The scattering length of the Woods–Saxon potential of radius 6 in the s wave, bounded by its Born series

In the continuum in three dimensions, H = −∇² + g v(r) (ħ = 1, mass ½), with v(r) = 1/(1 + e^(r − 6)). At zero energy and ℓ = 0 the radial function R approaches 1 − a/r. How tightly do N Born terms confine a at g = 0.8 and g = −0.06, and what changes with ℓ = 1?

Bounds are rounded outwards (lower ones down, upper ones up), as is the limit on the eigenvalues x, but coefficients in formulas go to the nearest. Percentages, except shares of μ, come from the printed numbers.

In the Born series a = m₀g − m₁g² + m₂g³ − …, each order inserts v and the zero-energy Green function 1/max(r, s) once more. Piecewise Taylor polynomials enclose these nested integrals in 0.6 s:

m₀ = ∫ r² v dr ≈ 91.74416
m₁ ≈ 1351.167, m₂ ≈ 20542.30, m₃ ≈ 313265.6, m₄ ≈ 4778935, m₅ ≈ 7.290689×10⁷, m₆ ≈ 1.112265×10⁹

These are moments of a positive measure μ on the eigenvalues x of the Birman–Schwinger kernel K = √v (−∇²)⁻¹ √v, and a = ∫ g dμ/(1 + gx). Here Tr K ≈ 19.642 and Tr K² ≈ 237.35, which exceeds each x², so 0 < x < 1/0.064. For g > −0.064, Jensen's inequality for dμ shows that 91.7442g/(1 + 14.7276g) is below a for repulsion and above it for attraction. For x dμ it gives a ≤ 91.7442g − 1351.17g²/(1 + 15.2034g). For (1 − 0.064x)dμ, whose mean is (m₁ − 0.064m₂)/(m₀ − 0.064m₁) ≈ 6.91912, it gives a ≥ 9.45746g/(1 + 6.91912g) + 82.2867g/(1 + 125g/8). With m₀m₂ − m₁² ≈ 58983, m₀m₃ − m₁m₂ ≈ 984220 and m₁m₃ − m₂² ≈ 1288300, the two-point Gauss rule sharpens the first formula to (91.7442g + 179.710g²)/(1 + 16.6864g + 21.8410g²). Decimals are shown rounded, while these formulas, the Born sums and the bounds use unrounded ones. The tables use such rules for N moments, fixing nodes at the ends of the range as needed (Radau, Lobatto), and gaps are relative to a as found by direct integration.

At g = 0.8 the series diverges, its radius being below m₀/m₁ ≈ 0.06790:
N | Born sum | lower | upper | gap
1 | 73.40 | 5.43 | 73.4 | 1010%
2 | −791.4 | 5.74 | 9.35 | 54%
3 | 9726 | 6.03 | 7.70 | 25%
4 | −118600 | 6.651 | 7.52 | 13%
5 | 1447000 | 6.661 | 6.772 | 1.6%
6 | −1.766×10⁷ | 6.7381 | 6.768 | 0.44%
7 | 2.156×10⁸ | 6.7384 | 6.74164 | 0.048%
Direct integration (uncertified) gives 6.74110, so the upper bound has 90% of the slack at N = 4.

At g = −0.06 the sector has no bound state, since 0.06 < 0.064:
N | Born sum | lower | upper | gap
1 | −5.505 | −88.1 | −5.5 | 132%
2 | −10.37 | −83.4 | −47.3 | 58%
3 | −14.81 | −80.0 | −60.9 | 30%
4 | −18.87 | −72.9 | −62.724 | 16%
5 | −22.58 | −63.39 | −62.7683 | 0.99%
6 | −25.98 | −62.792 | −62.769853 | 0.035%
7 | −29.10 | −62.77016 | −62.76987291 | 0.00046%
Direct integration (uncertified) gives −62.76987324, so the four-term sum misses by 70% and the Gauss rule by 0.073%.

With ℓ = 1, R approaches r − a/r²:
m₀ = ∫ r⁴ v dr/3 ≈ 1083.076
m₁ ≈ 3028.522, m₂ ≈ 10301.92, m₃ ≈ 36321.57
Now Tr K ≈ 6.5475 and Tr K² ≈ 14.249, so 0 < x < 1/0.26. For g > −0.26, 427.135g/(1 + 1.18387g) + 655.941g/(1 + 50g/13) ≤ a ≤ 1083.08g − 3028.52g²/(1 + 3.40163g). At g = 0.8 that is 304 ≤ a ≤ 346, around the integrated 323.2, a gap of 13% instead of 25%. The Gauss rule (1083.08g + 1410.78g²)/(1 + 4.09879g + 1.94941g²) gives a ≥ 320.1. Numerically, the largest x is 1/0.2802 instead of 1/0.06555, and its share of μ 73% instead of 96%.